Quantum Max Cut on a graph with 8 vertices and 15 edges

On 8 qubits, hᵢⱼ = (1 − SWAPᵢⱼ)/2 projects on a singlet. Bound the top eigenvalue λ of Σ hᵢⱼ over the 15 edges 1–2, 1–4, 1–6, 2–3, 2–7, 2–8, 3–4, 3–8, 4–5, 4–8, 5–6, 5–8, 6–7, 6–8, 7–8.

Bounds are rounded outwards (lower ones down, upper ones up). Percentages come from the printed bounds, and the share of λ that the matching achieves is rounded down.

Any state's score bounds λ from below. A maximum cut, {1,3,5,7,8} | {2,4,6}, misses 3–8, 5–8, 7–8, and scores 12/2 as a product state. Singlets on the matching 1–2, 3–8, 4–5, 6–7 leave 1/4 on the other edges, and score 4 + 11/4 = 6.75.

From above, a star of d edges has Σh ≤ (d+1)/2, so the positive parts of 2⟨h⟩ − 1 form a fractional matching. Its dual, yᵢ + yⱼ ≥ 1 with y = 1 on {2,4,6,8} (0 elsewhere), gives λ ≤ (15 + 4)/2 = 9.5.

Squares of Hermitian operators are nonnegative, and expand by h² = h and {hᵢⱼ, hᵢₖ} = (hᵢⱼ + hᵢₖ − hⱼₖ)/2. Images are under the 6 symmetries generated by (3 7)(4 6) and (2 4)(5 7).
  (2 − (h₁₂ + h₁₄ + h₁₆))² = 4 − 2(h₁₂ + h₁₄ + h₁₆) − 0.5(h₂₄ + h₂₆ + h₄₆), weight 56
  (8 − 3(h₁₂ + h₂₈) − 4(h₂₃ + h₂₇))² = 64 − 22.5(h₁₂ + h₂₈) − 28(h₂₃ + h₂₇) − 6(h₁₃ + h₁₇ + h₃₈ + h₇₈) − 4.5h₁₈ − 8h₃₇, weight 3, 3 images
  (8 − 4(h₂₃ + h₃₄) − 5h₃₈)² = 64 − 30(h₂₃ + h₃₄) − 35h₃₈ − 8h₂₄ − 10(h₂₈ + h₄₈), weight 2, 3 images
  (3 − 2(h₂₃ + h₂₈ + h₃₈))² = 9 − 6(h₂₃ + h₂₈ + h₃₈), weight 6, 6 images
The weighted sum is ≥ 0, with constant 56×4 + 3×3×64 + 3×2×64 + 6×6×9 = 1508. Dropping non-edges, each coefficient of −h should reach 180:
  1–2, 1–4, 1–6: 56×2 + 3×22.5 = 179.5, short by 0.5 each
  2–3, 2–7, 3–4, 4–5, 5–6, 6–7: 3×28 + 2×30 + 6×6 = 180
  2–8, 4–8, 6–8: 3×22.5 + 2×2×10 + 2×6×6 = 179.5, short by 0.5 each
  3–8, 5–8, 7–8: 2×3×6 + 2×35 + 2×6×6 = 178, short by 2 each
Since h ≤ 1, λ ≤ (1508 + 9)/180 < 8.4278.

Diagonalization certifies 7.96545 ≤ λ ≤ 7.96546. Measured from the lower end, the stars are 19% off and these squares 5.8%. At level k of a hierarchy, a semidefinite program finds the best sum of squares of degree-k polynomials in Paulis or swaps:
  Pauli level 1 (9 moments): λ ≤ 11.0626, 39% off
  swap level 1 (53 moments): λ ≤ 8.0307, 0.82% off
  Pauli level 2 (53 moments): λ ≤ 7.9802, 0.19% off
  swap level 1 plus products of two edges (138 moments, 0.2 s): λ ≤ 7.96546, <0.001% off

Uncertified ⟨h⟩ at swap level 1 (in brackets, the top eigenstate), for one edge of each symmetry class: 0.65 (0.65) on 1–2, 0.64 (0.64) on 2–3, 0.13 (0.08) on 2–8, 0.62 (0.65) on 3–8. The relaxation puts 7.514 on the 21 pairs within {1…6,8}, where a total spin ≥ 1/2 allows (7 − 1)(7 + 3)/8 = 7.5. That constraint with its symmetry images gives 8.0253, closing 8% of the gap.

Total spin 4 scores 0. For each lower total spin S, the top eigenvalue, and its bound from swap level 1 with ⟨hS²⟩ = S(S+1)⟨h⟩ imposed:
  S = 3, irrep [7,1], dimension 8 − 1 = 7: x/2 ≈ 3.618, where x² − 10x + 20 = 0; bound 3.619
  S = 2, irrep [6,2], dimension 28 − 8 = 20: 5.975; bound 6.000
  S = 1, irrep [5,3], dimension 56 − 28 = 28: 7.506; bound 7.579
  S = 0, irrep [4,4], dimension 70 − 56 = 14: x/2 ≈ 7.965, where x³ − 32x² + 315x − 940 = 0; bound 8.016
Only S = 0 has a bound reaching λ.

By the printed squares alone, the matching achieves 6.75/8.4278 ≥ 80.0% of λ.